Error bounds on the spatial extent of KS

KS has a bond of 2.85 Å, with z pointing from K to S. Ĥ is the Coulomb Hamiltonian of 7 electrons (28 more are frozen) in 9 orbitals: 9σ² 10σ² 4π³ of Hartree–Fock (ROHF) in def2-TZVP, and the 5 virtual combinations with the largest summed exchange integrals with them. Its rounded integrals define a finite-basis problem, not the continuum one. Energies are in mEh, with totals counted from E(ROHF) = −996.708 Eh. The spin-averaged Fock levels are 9σ −751 (92% on S), 10σ −277 (96% on S), 4π −266/−106, 5π 826/829, 11σ 835 and 1δ 835/836. Percentages are uncertified weights of orbitals on atoms and, below, of vectors in excitations i → a of the ROHF determinant (only the largest are listed).

ψ is the lowest of 1512 ²B₂ states (in C₂v), and A is the spatial extent, Σr² over the 7 active electrons, about the centre of nuclear charge (in a₀²). Operators are projected on these states. Enclose ⟨A⟩ in ψ from the means E, a and standard deviations σ, Δ of Ĥ, A in trial states φ: configuration interaction truncated by excitation rank. A sharp floor under the second level may be used. Bounds are rounded outwards. Widths are taken from the printed bounds; other table entries, intermediate steps and diagnostics use unrounded values.

As an exception, ratios quoted in the text come from the printed numbers. Bounds on sin θ are rounded up, and the worst-case cos θ down.

The one-electron matrix of A has the rounded eigenvalues 5.15, 8.32, 8.55, 11.71, 11.75, 11.85, 17.25, 17.48, 21.14. Filling the unrounded ones from either end with 4 up spins and 3 down spins gives A₋ = 55.7 ≤ A ≤ A₊ = 123.6. Shell by shell, ROHF gives 2×11.865 (9σ) + 2×14.316 (10σ) + 3×14.017 (4π) ≈ 94.41. The determinant's Δ² = 2×4.88² (10σ → 11σ) + 2×4.32² (4π → 5π) + 4.36² (4π → 5π) + 2×1.50² (10σ → 1δ) + … ≈ 10.4², and its σ² = 381² is 18% 10σ 4π → 5π 1δ, 17% 10σ 4π → 5π 11σ and 13% 9σ → 1δ. The second ²B₂ level (63% 4π → 5π), rounded down, is β = 569. A verified Cholesky factorization of Ĥ − β plus a rank-one term proves that only ψ lies below it (this step needs the whole matrix, and is not timed below).

Write ψ = φ cos θ + χ sin θ, with χ ⊥ φ. Any admixture of levels above β adds to the spread of φ's energy, so (Temple, Eckart) tan θ ≤ σ/(β − E), which for CIS is 361.6/(569 + 8.8): at worst, sin θ = 0.531 and cos θ = 0.8473. If B ⪰ 0 has mean b in φ, Cauchy–Schwarz gives ⟨B⟩ ≥ ⟨ψ|B|φ⟩²/b ≥ (b cos θ − Δ sin θ)²/b for a positive bracket (Weinhold). Here a = 94.41 and Δ = 10.42. For B = A − 55.7 the bracket is 38.71×0.8473 − 10.42×0.531 = 27.27, so ⟨A⟩ ≥ 55.7 + 27.27²/38.71 ≈ 74.9. For B = 123.6 − A the bracket is 29.19×0.8473 − 10.42×0.531 = 19.20, so ⟨A⟩ ≤ 123.6 − 19.20²/29.19 ≈ 111.0.

The same steps for each trial state, with the milliseconds taken to find it, give:
φ | dimension | ms | E | σ | a | Δ | sin θ ≤ | lower | upper
ROHF | 1 | <0.1 | 0.0 | 381 | 94.41 | 10.4 | 0.557 | 73.6 | 112.0
CIS | 12 | 0.2 | −8.8 | 362 | 94.41 | 10.4 | 0.531 | 74.9 | 111.0
CISD | 105 | 1 | −77.2 | 95.1 | 94.29 | 9.24 | 0.146 | 90.8 | 97.6
CISDT | 447 | 18 | −78.7 | 66.4 | 94.28 | 9.20 | 0.103 | 92.0 | 96.5
CISDTQ | 1002 | 140 | −80.0 | 11.5 | 94.27 | 9.16 | 0.0178 | 93.93 | 94.61
CISDTQ5 | 1389 | 370 | −80.0 | 3.81 | 94.27 | 9.16 | 0.00588 | 94.16 | 94.39
CISDTQ56 | 1502 | 440 | −80.0 | 0.0540 | 94.2723 | 9.16 | 8.33×10⁻⁵ | 94.2708 | 94.2739

The ROHF value, 94.41345, is first excluded by CISDTQ5, and CISDTQ56 proves that correlation in this space lowers ⟨A⟩ by 0.1395 to 0.1427 a₀². The width at CISDTQ56 is 2.2% of 0.141, the distance from ROHF's 94.413 to the uncertified true 94.272.

Diagonalization (uncertified) gives E₀ = −80.02 and ⟨A⟩ = 94.27234, and locates the slack. For some of the trial states, the table compares the bound on sin θ that an exact E₀ would allow with the true value, and then shows what the error χ is made of and how much it changes ⟨A⟩:
φ | E − E₀ | Eckart's √((E − E₀)/(β − E₀)) | true sin θ | χ | unsigned cosine of χ and (A − a)φ | linear term, sin 2θ ⟨χ, Aφ⟩ | ⟨A⟩ − a
CIS | 71 | 0.34 | 0.20 | 97% doubles | 0.0069 | 0.028 | −0.14
CISD | 2.8 | 0.067 | 0.031 | 54% triples | 0.026 | −0.015 | −0.020
CISDT | 1.3 | 0.045 | 0.020 | 95% quadruples | 0.010 | −0.0037 | −0.0070
CISDTQ | 0.029 | 0.0067 | 0.0026 | 91% 5-fold excitations | 0.0060 | −0.00028 | −0.00034
CISDTQ5 | 0.0026 | 0.0021 | 0.00069 | 99% 6-fold excitations | 0.0013 | −1.6×10⁻⁵ | −2.1×10⁻⁵

At CISD, the bound on sin θ is 4.7 times the truth: it allows for an error only 649 above E₀, while the root-mean-square excitation is 3040. For CISD, (A − a)φ is 93% singles and χ mainly triples, and taking the two as parallel overstates the linear term 38-fold.

With CISDTQ56's sin θ ≤ 8.33×10⁻⁵, other observables are bounded too:
observable | range | ROHF | a | Δ | lower | upper
dipole moment μ_z, Σqz over all charges q, about the centre of nuclear charge (in D) | [−27.8, 4.1] | −11.0059 | −11.0304 | 4.33 | −11.0312 | −11.0296
quadrupole moment Θ_zz, ½Σq(3z² − r²) over all charges q, about the centre of nuclear charge (in ea₀²) | [−38, 33.4] | −0.885 | −0.8553 | 9.95 | −0.8570 | −0.8536

Varying K–S, with new orbitals, CISDTQ56 gives:
K–S | β − E | σ | sin θ ≤ | range | a | Δ | lower | upper
2.50 Å | 651 | 0.0392 | 6.02×10⁻⁵ | [47, 106.2] | 81.2379 | 7.97 | 81.2369 | 81.2389
2.85 Å | 649 | 0.0540 | 8.33×10⁻⁵ | [55.7, 123.6] | 94.2723 | 9.16 | 94.2708 | 94.2739
3.30 Å | 647 | 0.0838 | 0.000130 | [70.2, 149.2] | 113.9362 | 10.7 | 113.9334 | 113.9390
3.80 Å | 646 | 0.0970 | 0.000151 | [89.8, 181.6] | 139.4263 | 12.5 | 139.4225 | 139.4301
4.60 Å | 646 | 0.0877 | 0.000136 | [128, 242] | 188.3599 | 15.5 | 188.3556 | 188.3642

So ⟨A⟩ rises at each step from 2.50 Å to 4.60 Å.